Whole electrons as constraints: HNO⁺ as the N–O bond stretches, (5e, 5o)

The model geometry is Cs, with these bond lengths in Å: N–O 1.12; N–H 1.08. Angle: H–N–O 125°. From there N–O is set to r = 1.12, 2.2, 2.8 and 3.6 Å, the pieces moving rigidly. At each point H is the Coulomb Hamiltonian of 5 electrons in the 5 active orbitals of a ²A″ CASSCF/def2-SVP solution, with 5 inner orbitals (4 a′, 1 a″) kept full. This finite model is defined by its integrals in double precision, and its lower bounds say nothing about the continuum.

The active orbitals are rotated to diagonalize their Löwdin population on one side of the bond, A (N and H), assigned to A if that exceeds ½, and made natural within each side. At 3.6 Å, A has orbitals 1, 2 and 3 of these (Cs labels):
1 (a′): on N; N 2p 79%, N 2s 16%
2 (a″): N 2pπ
3 (a′): on N; N 2p 87%, N 2s 10%
4 (a′): O 2p
5 (a′): O 2p

E(r) is H's lowest doublet eigenvalue, in millihartree (mEh) from −129.360 hartree, and the stretching energy is E(3.6 Å) − E(1.12 Å). Do the density-matrix lower bounds share out fractions of an electron, and what does it buy to forbid that?

Energy bounds are rounded outwards (lower ones down, upper ones up). The gaps and percentages that follow come from the printed numbers.

⟨H⟩ is linear in the one- and two-electron density matrices (the moments), so its minimum under conditions that every state obeys is a lower bound, here certified in interval arithmetic. The minimizing moments are called the optimum. With annihilators a, occupations n = a†a and their total N, ⟨B†B⟩ ≥ 0 for any linear combination B of monomials aa (D), a†a† (Q) or a†a (G). For aaa (T1) or a†aa (T2), the three-electron terms cancel in ⟨B†B + BB†⟩ ≥ 0. With S_z = S = 1/2, the sum rules are ⟨X(N↑ − 3)⟩ = ⟨X(N↓ − 2)⟩ = ⟨XS₊⟩ = 0 for X = 1 or a†a.

A count K, meaning a sum of occupations with integer coefficients, has integer eigenvalues, so ⟨(K − j)(K − j − 1)⟩ ≥ 0 for every whole j. This cut is linear in the moments. It says that if ⟨K⟩ has the fractional part f, then K's variance is at least f(1 − f), where G only asks for 0.

Full CI gives a numerically exact trial state Ψ, and a stretching energy of 168.178 mEh. Each lower bound below is followed by its gap to the trial energy, as a share of that. N_A counts the active electrons on A, and is listed by its mean and variance (rounded and uncertified). A ! marks a variance that no state could have.
r | E ≤ | N_A in Ψ | E ≥ by DQG | its N_A | E ≥ by DQG+T1+T2 | its N_A
1.12 Å | −0.159 | 2.924, 0.592 | −3.27 (1.8%) | 2.922, 0.576 | −0.185 (0.015%) | 2.924, 0.592
2.2 Å | 156.083 | 3.059, 0.084 | 147.14 (5.3%) | 3.107, 0.082 ! | 155.588 (0.29%) | 3.067, 0.083
2.8 Å | 166.695 | 3.008, 0.010 | 162.71 (2.4%) | 3.085, 0.013 ! | 166.532 (0.097%) | 3.016, 0.011 !
3.6 Å | 168.019 | 3.000, 0.000 | 162.47 (3.3%) | 3.114, 0.002 ! | 167.887 (0.078%) | 3.020, 0.002 !
So at 3.6 Å, DQG and DQG+T1+T2 share the charge between the sides as no state or mixture of states could.

At 3.6 Å, Ψ has the leading weights |11111⟩ 0.9996, |21110⟩ 0.0004 (digits are occupations), and the mean occupations 1.00, 1.00, 1.00, 1.00, 1.00. The DQG optimum has 1.10, 0.97, 1.05, 0.95, 0.94. A search over coefficients 0 and ±1 now adds, at first one at a time, cuts that are violated by over 0.001 (n with no arrow counts both spins). Each line describes the optimum under the cuts above it, only the first few are shown, and a sum marked ≈ was taken before rounding. From DQG, each line's cut is the best of up to six tried, except an opening one for N_A.

From DQG, where E ≥ 162.47:
K = N_A = n₁ + n₂ + n₃ has the mean 1.099 + 0.967 + 1.048 ≈ 3.114 and, from its terms' variances and covariances, the variance 0.095 + 0.033 + 0.064 + 2(−0.032 − 0.056 − 0.007) ≈ 0.002, below 0.114×0.886 = 0.101 (in Ψ, 3.000 and 0.000). Imposing ⟨(K − 3)(K − 4)⟩ ≥ 0 gives E ≥ 167.968, with 99.1% of the gap closed.

From DQG+T1+T2, where E ≥ 167.887:
K = N_A = n₁ + n₂ + n₃ has the mean 3.020 and the variance 0.002, below 0.020×0.980 = 0.020 (in Ψ, 3.000 and 0.000). Imposing ⟨(K − 3)(K − 4)⟩ ≥ 0 gives E ≥ 168.014, with 96% of the gap closed.

At 2.2 Å, the orbitals are 1 [on N, a′], 2 [N 2pπ, a″], 3 [N 2p, a′], 4 [O 2p, a′] and 5 [O 2p, a′], with the first 3 on A. Ψ has the leading weights |11111⟩ 0.888, |21110⟩ 0.065, |21011⟩ 0.020, |01112⟩ 0.0083, and the mean occupations 1.08, 1.00, 0.98, 1.00, 0.94. The DQG optimum has 1.15, 1.00, 0.96, 0.99, 0.91.

From DQG, where E ≥ 147.14:
K = N_A = n₁ + n₂ + n₃ has the mean 3.107 and the variance 0.082, below 0.107×0.893 = 0.096 (in Ψ, 3.059 and 0.084). Imposing ⟨(K − 3)(K − 4)⟩ ≥ 0 gives E ≥ 147.32, with 2.0% of the gap closed.
K = n₁↑ + n₂ has the mean 1.743 and the variance 0.178, below 0.743×0.257 = 0.191 (in Ψ, 1.750 and 0.188). Imposing ⟨(K − 1)(K − 2)⟩ ≥ 0 gives E ≥ 147.36, with 2.5% of the gap closed so far.
K = n₁↓ + n₂ has the mean 1.3836 and the variance 0.2293, below 0.3836×0.6164 = 0.2365 (in Ψ, 1.3283 and 0.2205). Imposing ⟨(K − 1)(K − 2)⟩ ≥ 0 gives E ≥ 147.43, with 3.2% of the gap closed so far.
K = n₁ + n₃ + n₅↓ has the mean 2.6720 and the variance 0.2115, below 0.6720×0.3280 = 0.2204 (in Ψ, 2.6629 and 0.2279). Imposing ⟨(K − 2)(K − 3)⟩ ≥ 0 gains next to nothing.
K = n₄ + n₅↑ has the mean 1.3285 and the variance 0.2136, below 0.3285×0.6715 = 0.2206 (in Ψ, 1.3371 and 0.2279). Imposing ⟨(K − 1)(K − 2)⟩ ≥ 0 gives E ≥ 147.49, with 3.9% of the gap closed so far.

The lower bounds after up to 25 such cuts each (at most 12 a round), with the share of each gap that the cut for N_A alone closes, and that all of them close (– if the search found none violated by over 0.001, or there was no gap):
r | DQG and cuts | N_A alone | all cuts | DQG+T1+T2 and cuts | N_A alone | all cuts
1.12 Å | −3.27 (1.8%) | – | – | −0.185 (0.015%) | – | –
2.2 Å | 147.49 (5.1%) | 2.0% (E ≥ 147.32) | 3.9% | 155.588 (0.29%) | – | –
2.8 Å | 165.472 (0.73%) | 69% (E ≥ 165.460) | 69% | 166.587 (0.064%) | 34% (E ≥ 166.587) | 34%
3.6 Å | 167.968 (0.030%) | 99.1% (E ≥ 167.968) | 99.1% | 168.014 (0.0030%) | 96% (E ≥ 168.014) | 96%

At 3.6 Å, DQG with cuts (0.4 s, the whole search included) is tighter than DQG+T1+T2 without (1 s). In this orbital space the stretching energy is at least 162.47 − (−0.159) = 162.629 mEh by DQG, and at least 168.014 − (−0.159) = 168.173 by DQG+T1+T2 and cuts.